Density-matrix bounds for methyl azide (CH₃NNN) as C–N1–N2 bends, (4e, 4o)

The model geometry is Cs, with these bond lengths in Å: C–N1 1.43; N1–N2 1.22; N2–N3 1.13; C–H1, C–H2 1.10; C–H3 1.09. Angles: N1–N2–N3 180°, N2–N1–C 122°, H3–C–N1 108°, H1–C–N1 112°. Dihedrals: H1–C–N1–N2 −61°, N2–N1–C–H3 180°. From there the angle C–N1–N2 is set to θ = 90°, 105°, 120°, 135°, 150°, 165° and 180°, the two arms turning rigidly. At each point H is the Coulomb Hamiltonian of 4 electrons in the 4 natural orbitals of a ¹A′ CASSCF/cc-pVDZ solution, with 13 inner orbitals (11 a′, 2 a″) kept full. This finite model is defined by its integrals in double precision, and its lower bounds say nothing about the continuum.

Orbitals at 120° (Cs labels; main atomic weights):
1 (a″): mixed; N3 2p 61%, N2 2p 21%
2 (a′): π(N2–N3); N3 2p 50%, N2 2p 39%
3 (a′): π*(N2–N3); N3 2p 49%, N2 2p 41%
4 (a″): π*(N–N); N2 2p 40%, N3 2p 37%

E(θ) is H's lowest singlet eigenvalue, in millihartree (mEh) from −202.880 hartree. The correlation energy will mean its depth below the restricted Hartree–Fock solution of H that is reached from Φ, the closed-shell determinant of these orbitals with most weight in that state. How do the lower bounds hold up along this path, and do MP2 or coupled cluster fall below them?

Energy bounds are rounded outwards (lower ones down, upper ones up), and MP2, CCSD and CCSD(T) energies towards E. The bounds' gaps, and the percentages that follow, come from the printed numbers.

⟨H⟩ is linear in the one- and two-electron density matrices (the moments), so its minimum under conditions that every state obeys is a lower bound, here certified in interval arithmetic. The minimizing moments are called the optimum. With annihilators a, occupations n = a†a and their total N, ⟨B†B⟩ ≥ 0 for any linear combination B of monomials aa (D), a†a† (Q) or a†a (G). For aaa (T1) or a†aa (T2), the three-electron terms cancel in ⟨B†B + BB†⟩ ≥ 0. The moments are spin-invariant, and obey the sum rules ⟨X(N − 4)⟩ = ⟨XS_z⟩ = 0 for X = 1 or a†a.

Full CI gives the trial state Ψ (¹A′), which is numerically exact, so the gaps below are the lower bounds' own slack.
θ | natural occupations | weight of Φ | correlation energy | E ≤
90° | 1.94 1.93 0.07 0.06 | 0.94 | 87.0 | −53.980
105° | 1.94 1.93 0.07 0.06 | 0.94 | 86.4 | −84.332
120° | 1.94 1.93 0.07 0.06 | 0.94 | 86.7 | −87.136
135° | 1.93 1.93 0.07 0.07 | 0.93 | 87.7 | −75.467
150° | 1.93 1.93 0.07 0.07 | 0.93 | 88.9 | −58.182
165° | 1.93 1.93 0.07 0.07 | 0.93 | 89.3 | −42.968
180° | 1.93 1.93 0.07 0.07 | 0.93 | 89.2 | −36.400

Lower bounds, with each gap as a share of the correlation energy:
θ | DQ | DQG | DQG+T1 | DQG+T1+T2
90° | −296 (278%) | −56.95 (3.4%) | −56.15 (2.5%) | −54.841 (0.99%)
105° | −327 (281%) | −87.33 (3.5%) | −86.49 (2.5%) | −85.178 (0.98%)
120° | −331 (281%) | −90.18 (3.5%) | −89.35 (2.6%) | −88.010 (1.0%)
135° | −323 (282%) | −78.58 (3.5%) | −77.78 (2.6%) | −76.399 (1.1%)
150° | −310 (283%) | −61.36 (3.6%) | −60.62 (2.7%) | −59.175 (1.1%)
165° | −297 (284%) | −46.18 (3.6%) | −45.49 (2.8%) | −43.994 (1.1%)
180° | −291 (285%) | −39.61 (3.6%) | −38.95 (2.9%) | −37.431 (1.2%)
mean seconds | 0.01 | 0.03 | 0.04 | 0.08

Next is the DQG optimum, uncertified. An eigenvalue is the least value of a condition's mean square over B with coefficients of norm 1 (– if above −10⁻⁵).
θ | DQG gap | largest difference from Ψ's occupations | T1 eigenvalue | T2 eigenvalue | gap closed by T1
90° | 2.97 | 0.0060 | −0.0017 | −0.0034 | 27%
105° | 2.998 | 0.0061 | −0.0020 | −0.0039 | 28%
120° | 3.044 | 0.0063 | −0.0020 | −0.0040 | 27%
135° | 3.113 | 0.0064 | −0.0018 | −0.0038 | 26%
150° | 3.178 | 0.0066 | −0.0016 | −0.0034 | 23%
165° | 3.212 | 0.0065 | −0.0014 | −0.0030 | 21%
180° | 3.21 | 0.0065 | −0.0014 | −0.0030 | 21%

At 120°, Ψ has the leading weights |2200⟩ 0.935, |1111⟩ 0.024, |2020⟩ 0.020 (digits are occupations of that point's natural orbitals, in order). The DQG optimum violates T1, for example on orbitals 1 [mixed], 2 [π(N2–N3)], 3 [π*(N2–N3)] and 4 [π*(N–N)]. Take B₁ = a₄↓a₄↑a₂↑ and B₂ = a₄↑a₃↑a₁↓ (braces are anticommutators).
rounded mean of | Ψ | DQG
{B₁†, B₁} = n₂↑n₄↑n₄↓ + (1−n₂↑)(1−n₄↑)(1−n₄↓) = 1 − n₂↑ − n₄↑ − n₄↓ + n₂↑n₄↑ + n₂↑n₄↓ + n₄↑n₄↓ | 0.0377 | 0.0431
{B₂†, B₂} = n₁↓n₃↑n₄↑ + (1−n₁↓)(1−n₃↑)(1−n₄↑) | 0.0072 | 0.0067
{B₁†, B₂} = −[n₄↑ + (1−n₄↑)]a†₂↑a†₄↓a₃↑a₁↓ = −a†₂↑a†₄↓a₃↑a₁↓ | −0.0165 | −0.0186
For B = B₁ + 2B₂, the last column gives ⟨B†B + BB†⟩ = 0.0431 + 4×0.0067 − 4×0.0186 = −0.0045, against 0.0005 in Ψ. Alone, this 2×2 block gives E ≥ −89.82, closing 12% of the gap.

That optimum also violates T2, for example on orbitals 1 [mixed], 2 [π(N2–N3)], 3 [π*(N2–N3)] and 4 [π*(N–N)]. Take B₁ = a†₂↓a₁↓a₁↑ and B₂ = a†₃↓a₄↑a₁↓.
rounded mean of | Ψ | DQG
{B₁†, B₁} = n₁↑n₁↓(1−n₂↓) + (1−n₁↑)(1−n₁↓)n₂↓ = n₂↓ + n₁↑n₁↓ − n₁↑n₂↓ − n₁↓n₂↓ | 0.0384 | 0.0432
{B₂†, B₂} = n₁↓(1−n₃↓)n₄↑ + (1−n₁↓)n₃↓(1−n₄↑) | 0.0079 | 0.0066
{B₁†, B₂} = −[n₁↓ + (1−n₁↓)]a†₁↑a†₃↓a₄↑a₂↓ = −a†₁↑a†₃↓a₄↑a₂↓ | −0.0165 | −0.0186
In the last column the cross term's size exceeds the Cauchy–Schwarz limit √(0.0432×0.0066) = 0.0169. For B = B₁ + 2B₂, ⟨B†B + BB†⟩ = 0.0432 + 4×0.0066 − 4×0.0186 = −0.0048, against 0.0040 in Ψ. Alone, this 2×2 block gives E ≥ −90.07, closing 3.6% of the gap.

At 165°, where the DQG gap is largest in mEh, Ψ has the leading weights |2200⟩ 0.931, |1111⟩ 0.027, |2020⟩ 0.019. The DQG optimum violates T1, for example on orbitals 1, 2 [mixed] and 3, 4 [π*(N–N)]. Take B₁ = a₄↑a₂↓a₂↑ and B₂ = a₃↓a₂↑a₁↑.
rounded mean of | Ψ | DQG
{B₁†, B₁} = n₂↑n₂↓n₄↑ + (1−n₂↑)(1−n₂↓)(1−n₄↑) = 1 − n₂↑ − n₂↓ − n₄↑ + n₂↑n₂↓ + n₂↑n₄↑ + n₂↓n₄↑ | 0.0385 | 0.0440
{B₂†, B₂} = n₁↑n₂↑n₃↓ + (1−n₁↑)(1−n₂↑)(1−n₃↓) | 0.0084 | 0.0082
{B₁†, B₂} = −[n₂↑ + (1−n₂↑)]a†₂↓a†₄↑a₃↓a₁↑ = −a†₂↓a†₄↑a₃↓a₁↑ | −0.0179 | −0.0202
In the last column the cross term's size exceeds the Cauchy–Schwarz limit √(0.0440×0.0082) = 0.0190. For B = B₁ + 2B₂, ⟨B†B + BB†⟩ = 0.0440 + 4×0.0082 − 4×0.0202 = −0.0040, against 0.0005 in Ψ. Alone, this 2×2 block gives E ≥ −45.82, closing 11% of the gap.

At 180°, Ψ has the leading weights |2200⟩ 0.932, |1111⟩ 0.027, |2020⟩ 0.019. The DQG optimum violates T1, for example on orbitals 1, 2 [mixed] and 3, 4 [π*(N–N)]. Take B₁ = a₄↑a₂↓a₂↑ and B₂ = a₃↓a₂↑a₁↑.
rounded mean of | Ψ | DQG
{B₁†, B₁} = n₂↑n₂↓n₄↑ + (1−n₂↑)(1−n₂↓)(1−n₄↑) = 1 − n₂↑ − n₂↓ − n₄↑ + n₂↑n₂↓ + n₂↑n₄↑ + n₂↓n₄↑ | 0.0381 | 0.0435
{B₂†, B₂} = n₁↑n₂↑n₃↓ + (1−n₁↑)(1−n₂↑)(1−n₃↓) | 0.0086 | 0.0085
{B₁†, B₂} = −[n₂↑ + (1−n₂↑)]a†₂↓a†₄↑a₃↓a₁↑ = −a†₂↓a†₄↑a₃↓a₁↑ | 0.0181 | 0.0204
In the last column the cross term's size exceeds the Cauchy–Schwarz limit √(0.0435×0.0085) = 0.0192. For B = B₁ − 2B₂, ⟨B†B + BB†⟩ = 0.0435 + 4×0.0085 − 4×0.0204 = −0.0041, against 0.0001 in Ψ. Alone, this 2×2 block gives E ≥ −39.26, closing 11% of the gap.

MP2, CCSD (iterated from the CISD amplitudes) and CCSD(T) are floating-point values for the same H, on the restricted Hartree–Fock solution that Φ relaxes to.
θ | HOMO–LUMO gap (hartree) | MP2 | CCSD | CCSD(T)
90° | 0.77 | −41.8 | −52.82 | −52.98
105° | 0.75 | −71.7 | −83.12 | −83.32
120° | 0.74 | −74.9 | −85.89 | −86.09
135° | 0.73 | −64.3 | −74.19 | −74.34
150° | 0.72 | −48.7 | −56.88 | −56.96
165° | 0.72 | −34.8 | −41.64 | −41.69
180° | 0.72 | −28.7 | −35.07 | −35.11
All the values shown lie above the upper bounds, and so above E.

One point's lower bound and another's upper bound enclose E(180°) − E(120°), which the trial energies put at 50.736.
conditions | at least | at most | width over that
DQG | −39.61 − (−87.136) = 47.526 | −36.400 − (−90.18) = 53.78 | 12%
DQG+T1 | −38.95 − (−87.136) = 48.186 | −36.400 − (−89.35) = 52.95 | 9.4%
DQG+T1+T2 | −37.431 − (−87.136) = 49.705 | −36.400 − (−88.010) = 51.61 | 3.8%
DQG+T1 proves that 120° is the lowest of these points in this orbital space, whereas DQG cannot rule out 105°.